Which excitation classes a density-matrix bound needs: diphosphane (H₂PPH₂) with P1–P2 at 2.7 Å, (10e, 10o)

The model geometry is C2h, with these bond lengths in Å: P1–P2 2.25; P1–H1, P1–H2, P2–H3, P2–H4 1.43. Angle: H1–P1–P2 93°. Dihedrals: H2–P1–P2–H3 −88°, H1–P1–P2–H3 180°. From there P1–P2 is set to 2.7 Å, the pieces moving rigidly. H is the Coulomb Hamiltonian of 10 electrons in the 10 natural orbitals of a ¹Ag CASSCF/cc-pVDZ solution, with 12 inner orbitals (5 ag, 1 bg, 1 au, 5 bu) kept full. This finite model is defined by its integrals in double precision, and its lower bounds say nothing about the continuum.

Orbitals (C2h labels; main atomic weights):
1 (bu): mixed; P 3p 48%, H 1s 43%
2 (ag): mixed; P 3p 50%, H 1s 45%
3 (au): mixed; H 1s 50%, P 3p 48%
4 (bg): σ(P–H); H 1s 56%, P 3p 43%
5 (ag): σ(P1–P2); P 3p 98%
6 (bu): σ*(P1–P2); P 3p 95%
7 (au): mixed; H 1s 49%, P 3p 48%
8 (bu): σ*(P–P, P–H); H 1s 53%, P 3p 30%
9 (bg): mixed; P 3p 52%, H 1s 43%
10 (ag): σ*(P–H); H 1s 49%, P 3p 35%

The determinant Φ with occupations |2222200000⟩ lies at −683.7640 hartree. E is H's lowest singlet eigenvalue, in millihartree (mEh) from there, and −E will be called the correlation energy. If operators are sorted by whether each index is filled or empty in Φ, which classes tighten the lower bound?

Energy bounds are rounded outwards (lower ones down, upper ones up). The gaps and percentages that follow come from the printed numbers.

⟨H⟩ is linear in the one- and two-electron density matrices (the moments), so its minimum under conditions that every state obeys is a lower bound, here certified in interval arithmetic. The minimizing moments are called the optimum. With annihilators a, occupations n = a†a and their total N, ⟨B†B⟩ ≥ 0 for any linear combination B of monomials aa (D), a†a† (Q) or a†a (G). For aaa (T1) or a†aa (T2), the three-electron terms cancel in ⟨B†B + BB†⟩ ≥ 0. The moments are spin-invariant, and obey the sum rules ⟨X(N − 10)⟩ = ⟨XS_z⟩ = 0 for X = 1 or a†a.

Full CI (4,936 ¹Ag functions) gives a state Ψ with the leading weights |2222200000⟩ 0.908, |2222020000⟩ 0.042, |2211201010⟩ 0.0047, |1122200101⟩ 0.0032, |2121201100⟩ 0.0028, |2211200101⟩ 0.0024 and occupations 1.980, 1.978, 1.974, 1.972, 1.906, 0.093, 0.025, 0.024, 0.023, 0.023. Ψ proves E ≤ −89.3902 and is numerically exact, so a lower bound's gap to that is its own slack. DQG gives E ≥ −96.92 in 0.3 s, a gap of 7.5298 mEh, or 8.4% of the correlation energy.

Write o for an annihilator on the filled orbitals 1, 2, 3, 4 and 5, and v for one on the empty 6, 7, 8, 9 and 10. The column Φ has ⟨B†B⟩, or ⟨B†B + BB†⟩, in Φ for a monomial B on distinct spin orbitals. Moments are uncertified. Barring one class of monomials from the B of DQG gives:
class | monomials | Φ | E ≥ without it | factor on the gap
oo (D) | C(10,2) = 45 | 1 | −100.34 | ×1.45
ov (D) | 10×10 = 100 | 0 | −97.95 | ×1.14
vv (D) | C(10,2) = 45 | 0 | −100.37 | ×1.46
o†o† (Q) | C(10,2) = 45 | 0 | −99.77 | ×1.38
o†v† (Q) | 10×10 = 100 | 0 | −97.47 | ×1.07
v†v† (Q) | C(10,2) = 45 | 1 | −99.76 | ×1.38
o†o (G) | 10×10 = 100 | 0 | −791 | ×93.2
o†v (G) | 10×10 = 100 | 0 | −233.9 | ×19.2
v†o (G) | 10×10 = 100 | 1 | −211.5 | ×16.2
v†v (G) | 10×10 = 100 | 0 | −820 | ×97.0

Without vv, the optimum violates D, for example on orbitals 5 [σ(P1–P2)], 6 [σ*(P1–P2)] and 7 [mixed]. Take B₁ = a₅↓a₅↑, B₂ = a₆↓a₆↑ and B₃ = a₇↓a₇↑.
rounded mean of | Ψ | optimum
B₁†B₁ = n₅↑n₅↓ | 0.951 | 0.947
B₂†B₂ = n₆↑n₆↓ | 0.044 | 0.051
B₃†B₃ = n₇↑n₇↓ | 0.004 | 0.009
B₁†B₂ = a†₅↑a†₅↓a₆↓a₆↑ | −0.205 | −0.213
B₁†B₃ = a†₅↑a†₅↓a₇↓a₇↑ | −0.005 | −0.032
B₂†B₃ = a†₆↑a†₆↓a₇↓a₇↑ | 0.002 | −0.011
For B = B₁ + 3B₂ + 3B₃, the last column gives ⟨B†B⟩ = 0.947 + 9×0.051 + 9×0.009 − 6×0.213 − 6×0.032 − 18×0.011 = −0.181, against 0.159 in Ψ.

Without o†o†, the optimum violates Q, for example on orbitals 2 [mixed], 5 [σ(P1–P2)] and 6 [σ*(P1–P2)]. Take B₁ = a†₆↑a†₆↓, B₂ = a†₅↑a†₅↓ and B₃ = a†₂↑a†₂↓.
rounded mean of | Ψ | optimum
B₁†B₁ = (1−n₆↑)(1−n₆↓) = 1 − n₆↑ − n₆↓ + n₆↑n₆↓ | 0.951 | 0.948
B₂†B₂ = (1−n₅↑)(1−n₅↓) = 1 − n₅↑ − n₅↓ + n₅↑n₅↓ | 0.044 | 0.049
B₃†B₃ = (1−n₂↑)(1−n₂↓) = 1 − n₂↑ − n₂↓ + n₂↑n₂↓ | 0.003 | 0.004
B₁†B₂ = a₆↓a₆↑a†₅↑a†₅↓ = a†₅↑a†₅↓a₆↓a₆↑ | −0.205 | −0.211
B₁†B₃ = a₆↓a₆↑a†₂↑a†₂↓ = a†₂↑a†₂↓a₆↓a₆↑ | −0.006 | −0.032
B₂†B₃ = a₅↓a₅↑a†₂↑a†₂↓ = a†₂↑a†₂↓a₅↓a₅↑ | 0.002 | −0.009
For B = B₁ + 3B₂ + 3B₃, the last column gives ⟨B†B⟩ = 0.948 + 9×0.049 + 9×0.004 − 6×0.211 − 6×0.032 − 18×0.009 = −0.195, against 0.144 in Ψ.

Without v†v, the optimum violates G, for example on orbitals 5 [σ(P1–P2)], 6 [σ*(P1–P2)], 8 [σ*(P–P, P–H)] and 10 [σ*(P–H)]. Take B₁ = a†₅↑a₁₀↓ and B₂ = a†₆↑a₈↓.
rounded mean of | Ψ | optimum
B₁†B₁ = (1−n₅↑)n₁₀↓ = n₁₀↓ − n₅↑n₁₀↓ | 0.001 | 0.006
B₂†B₂ = (1−n₆↑)n₈↓ = n₈↓ − n₆↑n₈↓ | 0.011 | −0.079
B₁†B₂ = a†₁₀↓a₅↑a†₆↑a₈↓ = −a†₆↑a†₁₀↓a₈↓a₅↑ | 0.000 | 0.533
The last column's −0.079 for B₂ is already impossible, and the cross term makes it worse. For B = B₁ − B₂, ⟨B†B⟩ = 0.006 − 0.079 − 2×0.533 = −1.139, against 0.012 in Ψ.

Now add one three-index class to DQG. An eigenvalue is the least value of a condition's mean square over B with coefficients of norm 1, here at the DQG optimum (– if above −10⁻⁵).
class | monomials | Φ | eigenvalue | E ≥ | gap closed
ooo (T1) | C(10,3) = 120 | 1 | – | −96.92 | 0%
oov (T1) | C(10,2)×10 = 450 | 0 | −0.0044 | −93.03 | 52%
ovv (T1) | 10×C(10,2) = 450 | 0 | −0.0048 | −93.44 | 46%
vvv (T1) | C(10,3) = 120 | 1 | – | −96.92 | 0%
o†oo (T2) | 10×C(10,2) = 450 | 0 | −0.0021 | −96.79 | 1.7%
o†ov (T2) | 10×10×10 = 1000 | 0 | −0.0055 | −93.85 | 41%
o†vv (T2) | 10×C(10,2) = 450 | 1 | – | −96.92 | 0%
v†oo (T2) | 10×C(10,2) = 450 | 1 | – | −96.92 | 0%
v†ov (T2) | 10×10×10 = 1000 | 0 | −0.0055 | −92.72 | 56%
v†vv (T2) | 10×C(10,2) = 450 | 0 | −0.0022 | −96.72 | 2.7%

Within v†ov, the DQG optimum violates T2, for example on orbitals 1 [mixed], 5 [σ(P1–P2)], 6 [σ*(P1–P2)] and 10 [σ*(P–H)]. Take B₁ = a†₁₀↓a₆↑a₁↑ and B₂ = a†₆↓a₆↑a₅↑ (braces are anticommutators).
rounded mean of | Ψ | DQG
{B₁†, B₁} = n₁↑n₆↑(1−n₁₀↓) + (1−n₁↑)(1−n₆↑)n₁₀↓ = n₁₀↓ + n₁↑n₆↑ − n₁↑n₁₀↓ − n₆↑n₁₀↓ | 0.0479 | 0.0482
{B₂†, B₂} = n₅↑n₆↑(1−n₆↓) + (1−n₅↑)(1−n₆↑)n₆↓ | 0.0017 | 0.0004
{B₁†, B₂} = −[n₆↑ + (1−n₆↑)]a†₁↑a†₆↓a₁₀↓a₅↑ = −a†₁↑a†₆↓a₁₀↓a₅↑ | −0.0047 | −0.0104
In the last column the cross term's size exceeds the Cauchy–Schwarz limit √(0.0482×0.0004) = 0.0044. For B = B₁ + 3B₂, ⟨B†B + BB†⟩ = 0.0482 + 9×0.0004 − 6×0.0104 = −0.0106, against 0.0350 in Ψ. Alone, this 2×2 block gives E ≥ −96.85, closing 0.9% of the gap.

Two classes in the same B also bring their cross terms. The best six of the 21 pairs within T1 or T2:
pair | their separate shares | E ≥ | gap closed
o†oo with v†ov | 1.7% and 56% | −91.43 | 73%
o†ov with v†vv | 41% and 2.7% | −91.46 | 73%
o†ov with v†ov | 41% and 56% | −91.60 | 71%
o†vv with v†ov | 0% and 56% | −91.63 | 70%
oov with ovv | 52% and 46% | −91.74 | 69%
oov with vvv | 52% and 0% | −92.09 | 64%

Across o†oo and v†ov, the DQG optimum violates T2, for example on orbitals 1 [mixed], 5 [σ(P1–P2)], 6 [σ*(P1–P2)] and 10 [σ*(P–H)]. Take B₁ = a†₁↓a₅↓a₅↑ and B₂ = a†₁₀↑a₆↑a₅↑.
rounded mean of | Ψ | DQG
{B₁†, B₁} = (1−n₁↓)n₅↑n₅↓ + n₁↓(1−n₅↑)(1−n₅↓) = n₁↓ − n₁↓n₅↑ − n₁↓n₅↓ + n₅↑n₅↓ | 0.0528 | 0.0540
{B₂†, B₂} = n₅↑n₆↑(1−n₁₀↑) + (1−n₅↑)(1−n₆↑)n₁₀↑ | 0.0013 | 0.0005
{B₁†, B₂} = [n₅↑ + (1−n₅↑)]a†₅↓a†₁₀↑a₆↑a₁↓ = a†₅↓a†₁₀↑a₆↑a₁↓ | 0.0047 | 0.0104
In the last column the cross term's size exceeds the Cauchy–Schwarz limit √(0.0540×0.0005) = 0.0052. For B = B₁ − 4B₂, ⟨B†B + BB†⟩ = 0.0540 + 16×0.0005 − 8×0.0104 = −0.0212, against 0.0360 in Ψ. Alone, this 2×2 block gives E ≥ −96.88, closing 0.5% of the gap.

Across o†ov and v†vv, the DQG optimum violates T2, for example on orbitals 1 [mixed], 5 [σ(P1–P2)], 6 [σ*(P1–P2)] and 10 [σ*(P–H)]. Take B₁ = a†₁₀↓a₆↓a₆↑ and B₂ = a†₁↑a₆↑a₅↑.
rounded mean of | Ψ | DQG
{B₁†, B₁} = n₆↑n₆↓(1−n₁₀↓) + (1−n₆↑)(1−n₆↓)n₁₀↓ = n₁₀↓ + n₆↑n₆↓ − n₆↑n₁₀↓ − n₆↓n₁₀↓ | 0.0542 | 0.0531
{B₂†, B₂} = (1−n₁↑)n₅↑n₆↑ + n₁↑(1−n₅↑)(1−n₆↑) | 0.0014 | 0.0013
{B₁†, B₂} = −[n₆↑ + (1−n₆↑)]a†₁↑a†₆↓a₁₀↓a₅↑ = −a†₁↑a†₆↓a₁₀↓a₅↑ | −0.0047 | −0.0104
In the last column the cross term's size exceeds the Cauchy–Schwarz limit √(0.0531×0.0013) = 0.0083. For B = B₁ + 4B₂, ⟨B†B + BB†⟩ = 0.0531 + 16×0.0013 − 8×0.0104 = −0.0093, against 0.0390 in Ψ. Alone, this 2×2 block gains next to nothing.

From the best pair, classes are added according to the eigenvalue that they expose at the last optimum.
added | eigenvalue | spin-adapted operators | E ≥ | gap over −E | DQG gap closed | seconds
o†oo, v†ov | −0.0072 | 550 | −91.43 | 2.3% | 73% | 0.9
o†vv | −0.010 | 725 | −90.461 | 1.2% | 86% | 1.3
o†ov | −0.0014 | 1100 | −89.932 | 0.61% | 93% | 3.4
v†vv | −0.00020 | 1275 | −89.649 | 0.29% | 97% | 5.0
v†oo | −0.00004 | 1450 | −89.4707 | 0.090% | 99% | 6.4
ooo, oov, ovv, vvv | not calculated | 1900 | −89.4707 | 0.090% | 99% | 7.4

With 29% of the operators, o†oo and v†ov bring 74% of what all of T1 and T2 bring.